A one-dimensional cluster ABCD with contact forces

The real line holds one particle A of mass 1, one particle B of mass 3, one particle C of mass 1 and a fixed centre D. H = Σpᵢ²/2mᵢ + Σgᵢⱼδ(xᵢ − xⱼ) over six pairs (ħ = 1), where g(AB) = −4, g(AC) = 1, g(AD) = 1, g(BC) = −2, g(BD) = −3 and g(CD) = −1. Is ABCD stable, and where is the bottom E of its spectrum?

Decimal bounds, including those on the margin of stability, are rounded outwards (lower ones down, upper ones up). Percentages come from the printed bounds.

A pair of reduced mass μ has the cusp exp(−κ|x|), with κ = −μg: κ(AB) = 4 × 3/4 = 3, κ(AC) = −1 × 1/2 = −1/2, κ(AD) = −1 × 1 = −1, κ(BC) = 2 × 3/4 = 3/2, κ(BD) = 3 × 3 = 9 and κ(CD) = 1 × 1 = 1. So AB is bound at −½ × 3 × 4 = −6, BC is bound at −½ × 3/2 × 2 = −3/2, BD is bound at −½ × 9 × 3 = −27/2 and CD is bound at −½ × 1 × 1 = −1/2.

Share each particle's kinetic energy equally among its attractive pairs (one for A, three for B, two for C), which then have reduced masses μ(AB) = 9/10, μ(BC) = 18/11, μ(BD) = 9 and μ(CD) = 2. Dropping the AC and AD repulsion leaves E ≥ −Σμg²/2 = −5717/110 ≥ −51.9728.

Barta: E is at least the least Hψ/ψ of any positive ψ. The product ψ of the six cusps cancels every δ, and decays in each gap at the rate a = Σκ of the pairs spanning it. With vᵢ = −∂ᵢ ln ψ/mᵢ, the twelve orderings up to reflection have
ordering | a | v | Hψ/ψ = −Σ½mv² | probability
ABCD | 3/2, 9, 9 | −3/2, −5/2, 0, 0 | −21/2 | 0.0614
ABDC | 3/2, 9, 2 | −3/2, −5/2, 0, 2 | −25/2 | 0.2763
ACBD | 3/2, 9/2, 9 | −3/2, −3, −3/2, 0 | −9 | 0.1228
ACDB | 3/2, 9/2, 27/2 | −3/2, −3, 0, 9/2 | −36 | 0.0819
ADBC | 3/2, 25/2, 2 | −3/2, 0, 7/2, 2 | −43/2 | 0.1990
ADCB | 3/2, 25/2, 27/2 | −3/2, 0, −1, 9/2 | −32 | 0.0295
BACD | 27/2, 9, 9 | −9/2, 9/2, 0, 0 | −81/2 | 0.0068
BADC | 27/2, 9, 2 | −9/2, 9/2, 0, 2 | −85/2 | 0.0307
BCAD | 27/2, 25/2, 9 | −9/2, 1, 7/2, 0 | −37 | 0.0049
BDAC | 27/2, 9/2, 2 | −9/2, 0, 5/2, 2 | −71/2 | 0.0614
CABD | 2, 9/2, 9 | −2, −5/2, −3/2, 0 | −17/2 | 0.0921
CBAD | 2, 25/2, 9 | −2, −7/2, 7/2, 0 | −53/2 | 0.0332
The least value, in BADC, proves E ≥ −85/2 = −42.5000. The probabilities go as 1/Πa, and averaging with their unrounded values gives E ≤ −34767/1832 ≤ −18.9776.

The v need not be a gradient. Squaring ∂ᵢ + mᵢvᵢ proves E ≥ −max Σ½mv² whenever the separation speeds of two neighbours, before and after their exchange, add up to at least −2g: 8 for AB, −2 for AC, −2 for AD, 4 for BC, 6 for BD and 2 for CD. The centre D keeps v = 0. The optimum rounds to this, with v reversed and negated in mirror images.
ordering | v | Σ½mv²
ABCD | −4.27, −2.85, 0.35, 0 | 21.36145
ABDC | −3.81, −2.74, 0, 2.35 | 21.2807
ACBD | −2.83, −3.52, −2.72, 0 | 21.29725
ACDB | −1.46, −2.86, 0, 3.28 | 21.2932
ADBC | −1.79, 0, 3.26, 2.74 | 21.29725
ADCB | −1.31, 0, −0.86, 3.66 | 21.32125
BACD | −3.19, 3.39, −0.7, 0 | 21.2552
BADC | −2.83, 4.1, 0, 1.3 | 21.26335
BCAD | −3.16, 1.22, 3.31, 0 | 21.20065
BDAC | −3.46, 0, 2.1, 1.5 | 21.2874
CABD | −2.69, −4, −2.54, 0 | 21.29545
CBAD | −2.37, −2.75, 3.79, 0 | 21.33425
In ABDC, for instance, AB has 1.07 + 6.93 = 8 with BADC, BD has 2.74 + 3.26 = 6 with ADBC and DC has 2.35 − 0.35 = 2 with ABCD. Hence E ≥ −21.36145.

For an upper bound, let the rate in a gap depend freely on the two groups that it separates: a = 2.4 for A–BCD, 11.9 for B–ACD, 2.3 for C–ABD, 10.8 for D–ABC, 10.1 for AB–CD, 5.1 for AC–BD and 12.3 for AD–BC.
ordering | probability, rounded to sum to 1 | v | Σ½mv² | contacts Σga
ABCD | 0.0495 | −2.4, −77/30, −0.7, 0 | 13.01 | −9.6 − 20.2 − 10.8 = −40.6
ABDC | 0.2326 | −2.4, −77/30, 0, 2.3 | 15.41 | −9.6 − 30.3 − 2.3 = −42.2
ACBD | 0.0981 | −2.4, −2.7, −1.9, 0 | 11.94 | 2.4 − 10.2 − 32.4 = −40.2
ACDB | 0.0890 | −2.4, −2.7, 0, 119/30 | 30.13 | 2.4 − 5.1 − 35.7 = −38.4
ADBC | 0.1910 | −2.4, 0, 10/3, 2.3 | 22.19 | 2.4 − 36.9 − 4.6 = −39.1
ADCB | 0.0369 | −2.4, 0, 0.4, 119/30 | 26.56 | 2.4 − 12.3 − 23.8 = −33.7
BACD | 0.0100 | −119/30, 1.8, −0.7, 0 | 25.47 | −47.6 + 10.1 − 10.8 = −48.3
BADC | 0.0469 | −119/30, 1.8, 0, 2.3 | 27.87 | −47.6 + 10.1 − 2.3 = −39.8
BCAD | 0.0082 | −119/30, −0.4, 1.5, 0 | 24.81 | −23.8 + 12.3 + 10.8 = −0.7
BDAC | 0.0929 | −119/30, 0, 2.8, 2.3 | 30.17 | −35.7 + 5.1 + 2.3 = −28.3
CABD | 0.1024 | −2.3, −2.8, −1.9, 0 | 11.98 | 2.3 − 20.4 − 32.4 = −50.5
CBAD | 0.0425 | −2.3, −10/3, 1.5, 0 | 20.44 | −4.6 − 49.2 + 10.8 = −43
The unrounded entries give E ≤ −19.9184, and sums of 3, 8 and 24 such functions give −20.0764, −20.3110 and −20.3935 (0.96 s).

Against E ≤ −20.3935, relative gaps are 155% for shared kinetic energy, 108% for Barta and 4.4% for the unrounded v, whose bound is −21.2929 (20 ms). Dropping the AC repulsion lowers that to −22.410. Dropping the AD repulsion lowers that to −23.276. Uncertified, the optimum's multipliers (and the trial state) give probability 0.195 (0.221) to ABDC, 0.187 (0.197) to ADBC and 0.107 (0.103) to BDAC, the trial state's three likeliest orderings, while ⟨δ⟩ is 2.84 (2.52) for AB, 0.94 (1.06) for AC, 1.56 (1.93) for AD, 2.20 (2.12) for BC, 9.08 (9.08) for BD and 2.09 (2.14) for CD.

The same bound on the fragments gives thresholds of at least −18.6542 for C + ABD, at least −17.3582 for A + BCD, −27/2 for AC + BD, at least −6.7558 for D + ABC, −13/2 for AB + CD, −3/2 for AD + BC and at least −0.5001 for B + ACD. So ABCD is stable, by at least 1.7393, or about 8.5% of |E|.